Lowest level of a polyomino of 13 squares with attractive walls

· A B C ·
D E F G H
I J · · ·
K L M · ·

In the union of these 13 unit squares, a particle has the energy ∫|∇ψ|² + ∮αψ², so that ∂ψ/∂n + αψ = 0 on the boundary. Here α = −1 on every wall. Bound the lowest eigenvalue λ, in the continuum. Then bound the probabilities of some well-occupied squares.

Bounds, including those on probabilities, are rounded outwards (lower ones down, upper ones up). Gaps and the probabilities' ranges come from the printed bounds.

A constant ψ gives λ ≤ (−1×20)/13 = −20/13. Along a straight run of squares, the energy per unit probability is at least the lowest level of an interval with the same length and end coefficients.

direction | runs | length | α at the ends | level ≥
along x | ABC, KLM | 3 | −1, −1 | −1.170
along x | DEFGH | 5 | −1, −1 | −1.026
along x | IJ | 2 | −1, −1 | −1.440
along y | AEJL | 4 | −1, −1 | −1.067
along y | BF, CG | 2 | −1, −1 | −1.440
along y | DIK | 3 | −1, −1 | −1.170
along y | H, M | 1 | −1, −1 | −2.383

No square's two runs are cheaper than M's, so slicing gives λ ≥ −3.553.

From above, try a piecewise bilinear ψ with these corner values:

 ·  1  1  2  4  ·
 0  0  0  1  5 20
 0  0  0  2  7 20
 0  0  0  2  ·  ·
 0  0  1  2  ·  ·

Summed over A to M, ∫|∇ψ|² = (6 + 12 + 58 + 0 + 0 + 16 + 136 + 1186 + 0 + 0 + 0 + 4 + 16)/6 = 239 and ∫ψ² = (12 + 42 + 352 + 0 + 0 + 28 + 574 + 6676 + 0 + 0 + 0 + 4 + 64)/36 = 646/3. The integral of ψ² is 2509/3 where α = −1. So λ ≤ −896/323 ≤ −2.773.

Hersch's method gives each shared edge its own number p, and adds p∫ψ² over that edge to the energy on one side and −p∫ψ² on the other, which changes nothing in total. Each square then separates into intervals with these Robin coefficients at their ends (α at walls), and λ is at least the lowest square's level. The table gives each interval's two coefficients and its ground state, with rounded constants and coordinates measured within the square, and adds up the exact levels, each rounded down.

square | x ends: ground state | y ends: ground state | level ≥
A | (−1, −0.72): cosh(1.43(1−x) − 0.56) | (0.43, −1): cosh(1.10y + 0.41) | −2.034 − 1.214 = −3.248
B | (0.72, −1.17): cosh(1.22x + 0.68) | (−0.43, −1): cosh(1.32y − 0.34) | −1.498 − 1.752 = −3.250
C | (1.17, −1): sinh(0.974x + 1.2) | (−0.94, −1): cosh(1.52y − 0.72) | −0.950 − 2.300 = −3.250
D | (−1, −0.35): cosh(1.30(1−x) − 0.28) | (−0.19, −1): cosh(1.25y − 0.15) | −1.685 − 1.565 = −3.250
E | (0.35, −1.61): cosh(1.68x + 0.21) | (0.11, −0.43): cosh(0.640y + 0.17) | −2.838 − 0.410 = −3.248
F | (1.61, −1.43): sinh(1.42x + 1.4) | (−1, 0.43): cosh(1.10(1−y) + 0.41) | −2.016 − 1.214 = −3.230
G | (1.43, −1.49): cosh(1.49x + 1.9) | (−1, 0.94): cosh(1.01(1−y) + 1.7) | −2.230 − 1.020 = −3.250
H | (1.49, −1): sinh(0.931x + 0.73) | (−1, −1): cosh(1.54y − 0.77) | −0.867 − 2.383 = −3.250
I | (−1, −0.82): cosh(1.47(1−x) − 0.63) | (−0.88, 0.19): cosh(1.04(1−y) + 0.18) | −2.148 − 1.092 = −3.240
J | (0.82, −1): cosh(1.03x + 1.1) | (−1.31, −0.11): cosh(1.48(1−y) − 0.075) | −1.060 − 2.186 = −3.246
K | (−1, −0.87): cosh(1.49(1−x) − 0.67) | (−1, 0.88): cosh(1.02(1−y) + 1.3) | −2.210 − 1.039 = −3.249
L | (0.87, −1.49): cosh(1.53x + 0.65) | (−1, 1.31): sinh(0.955(1−y) + 0.93) | −2.338 − 0.912 = −3.250
M | (1.49, −1): sinh(0.931x + 0.73) | (−1, −1): cosh(1.54y − 0.77) | −0.867 − 2.383 = −3.250

Hence λ ≥ −3.250, set by B, C, D, G, H, L and M. Subdividing tightens this. Each row below uses the optimal p on its grid for the lower bound, and Rayleigh–Ritz with piecewise biquadratic functions for the upper one. Graded parts grow as 1:3:5:… from both ends.

parts per side | numbers p | functions | lower | upper | gap/(−upper) | time
1 | 16 | 73 | −3.249 | −3.206 | 1.3% | 5 ms
2 equal | 84 | 249 | −3.230 | −3.213 | 0.53% | 20 ms
4 graded | 376 | 913 | −3.2207 | −3.2164 | 0.13% | 30 ms
8 graded | 1584 | 3489 | −3.2181 | −3.2169 | 0.037% | 0.1 s
16 graded | 6496 | 13633 | −3.21728 | −3.21699 | 0.0090% | 0.5 s

Add a potential ±v where the ground state has probability P. As a trial state it gives λ(±v) ≤ λ ± vP, so with λ ≤ −3.21699, Hersch's lower bounds on λ(+v) and λ(−v) confine P.

place | v | λ(+v) ≥ | λ(−v) ≥ | proved range of P | best trial state
H | 0.005 | −3.21307 | −3.22194 | 78.4% to 99.0% | 88.9%
G | 0.1 | −3.21114 | −3.22409 | 5.8% to 7.1% | 6.5%